Ising model on the Kekulé-distorted honeycomb lattice, with J₁, J₂, W and h

The infinite Kekulé-distorted honeycomb lattice has sites (0,−2), (2,−2), (−2,0), (2,0), (−2,2), (0,2), repeated with periods (7,0) and (0,7), with metric R² = x² + xy + y². Each site has a spin σ = ±1, and H = Σ J σᵢσⱼ + Σ W σᵢσⱼσₖ − Σ h σᵢ, counting each pair once, with couplings labelled by symmetry class. W acts on every image of the triangle (2,0), (−2,2), (0,2) (1 per site).

class | R² | example | pairs per site
1 | 4 | (2,0) to (0,2) | 1
2 | 9 | (2,0) to (5,0) | 1/2

Bound the ground-state energy per site, E₀, for (J₁, J₂, W, h) = (−8, 4, 2, 1), (−12, 9, 1, 4) and (3, −1, 1, 1).

With spatial averages M = ⟨σ⟩, C = ⟨σᵢσⱼ⟩ and T = ⟨σᵢσⱼσₖ⟩, the energy per site is E = J₁C₁ + (1/2)J₂C₂ + WT − hM. An inequality that holds in every state of a small cluster can be averaged over all the cluster's symmetry images. That makes it a linear constraint on these moments in any configuration, periodic or not. Below, a, b, c, … are the values on a cluster's sites, in order, and brackets give the classes of their pairs. Each step adds a constraint that the last optimum violates, and minimizes E again. The steps were picked from a wider search, with the final certificate known.

For (−8, 4, 2, 1), E = −M − 8C₁ + 2C₂ + 2T. Term by term, E ≥ −13 at the moments (M, C₁, C₂, T) = (1, 1, −1, −1).
On the pair a (2,0), b (5,0) [in class 2], L₁ = ⟨(1−a)(1−b)⟩ = 1 − 2M + C₂ ≥ 0. It was −2 at the last optimum; now linear programming gives E ≥ −12 at (0, 1, −1, −1).
On the triangle a (2,0), b (−2,2), c (0,2), add these lines, whose means follow the arrows:
  −(a + b) → −2M
  −(ac + bc) → −2C₁
  2abc → 2T
Over 2³ states the least sum is −2, so L₂ = 1 − M − C₁ + T ≥ 0. It was −1; now E ≥ −11 at (−1, 1, −1, −1).
On the sites of L₁, L₃ = ⟨(1+a)(1+b)⟩ = 1 + 2M + C₂ ≥ 0. It was −2; now E ≥ −10 at (0, 1, −1, 0).
On a (2,0), b (5,0), c (0,2), d (5,2), e (0,5), add:
  −bd − 2ac → −3C₁
  2ce + ab → 3C₂
  de − ae → 0, in a further class 5, with R² = 19
Over 2⁵ states the least sum is −4, so L₄ = 4 − 3C₁ + 3C₂ ≥ 0. It was −2; now E ≥ −9 at (−1/3, 1, −1/3, −1/3).
The certificate is E + 9 = 2L₂ + (1/2)L₃ + (1/2)L₄ + (9/2)(1 − C₁), in which no term is negative. From above, a search of periodic cells suggests σ = +1 only where x − y ≡ 2, 4, 17, 19 mod 21 (18-site cell). Per cell 0 of 18 and 6 of 9 pairs are antiparallel, which matches the optimum, so E₀ = −9.
Relative to the ordering energy (a uniformly random configuration’s energy minus this one’s), 9, the gap went 44%, 33%, 22%, 11%, 0, and dropping one constraint reopens it to 22% (L₂), 7.4% (L₃) or 11% (L₄). For general couplings the multipliers are W on L₂, (W − h)/2 on L₃, (J₂ − W + h)/6 on L₄ and (−2J₁ − J₂ − W − h)/2 on (1 − C₁). Varying h alone, the proof holds for −2 ≤ h ≤ 2. Above 2 the structure is beaten by σ = −1 only where x − y ≡ 2, 4, 17, 19 mod 21 (18-site cell), with moments (1/3, 1, −1/3, 1/3).

For (−12, 9, 1, 4), E = −4M − 12C₁ + (9/2)C₂ + T. With L₁ to L₄, E ≥ −29/2 at (1/3, 1, −1/3, 1/3).
The certificate is E + 29/2 = (3/2)L₁ + L₂ + L₄ + 8(1 − C₁). Take σ = −1 only where x − y ≡ 2, 4, 17, 19 mod 21 (18-site cell). Per cell 0 of 18 and 6 of 9 pairs are antiparallel, which matches the optimum, so E₀ = −29/2.
Relative to the ordering energy, 29/2, dropping one constraint reopens the gap to 14% (L₁), 9.2% (L₂) or 14% (L₄). The simpler choice of σ = −1 only where y ≡ 0 mod 2 (12-site cell) has moments (0, 1, −1/3, 0), so the certificate's nonzero term is L₁ = 2/3, and it lies (3/2)·(2/3) = 1 above the lower bound.

For (3, −1, 1, 1), E = −M + 3C₁ − (1/2)C₂ + T. With L₁ to L₄, E ≥ −11/2 at (1, −1, 1, −1).
On (2,0), (0,2) [in class 1], L₅ = ⟨(1−a)(1−b)⟩ = 1 − 2M + C₁ ≥ 0. It was −2; now E ≥ −9/2 at (0, −1, 1, −1).
On the sites of L₂, add:
  a + b → 2M
  ac + bc → 2C₁
  2abc → 2T
Over 2³ states the least sum is −2, so L₆ = 1 + M + C₁ + T ≥ 0. It was −1; now E ≥ −7/2 at (0, −1, 1, 0).
On the sites of L₄, add:
  2ac + bd → 3C₁
  −ab − 2ce → −3C₂
  de − ae → 0, in class 5
Over 2⁵ states the least sum is −4, so L₇ = 4 + 3C₁ − 3C₂ ≥ 0. It was −2; now E ≥ −19/6 at (0, −1, 1/3, 0).
The certificate is E + 19/6 = L₅ + L₆ + (1/6)L₇ + (1/2)(1 + C₁). Take σ = −1 only where 2x + y ≡ 2, 5, 10, 11 mod 14 (12-site cell). Per cell 12 of 12 and 2 of 6 pairs are antiparallel, which matches the optimum, so E₀ = −19/6.
Relative to the ordering energy, 19/6, the gap went 74%, 42%, 11%, 0, and dropping one constraint reopens it to 42% (L₅), 32% (L₆) or 11% (L₇). As M = −(1/2)L₅ + (1/2)(1 + C₁), any configuration within ε of E₀ has −(1/2)ε ≤ M ≤ ε.

The searches whose results were kept took 0.3 s.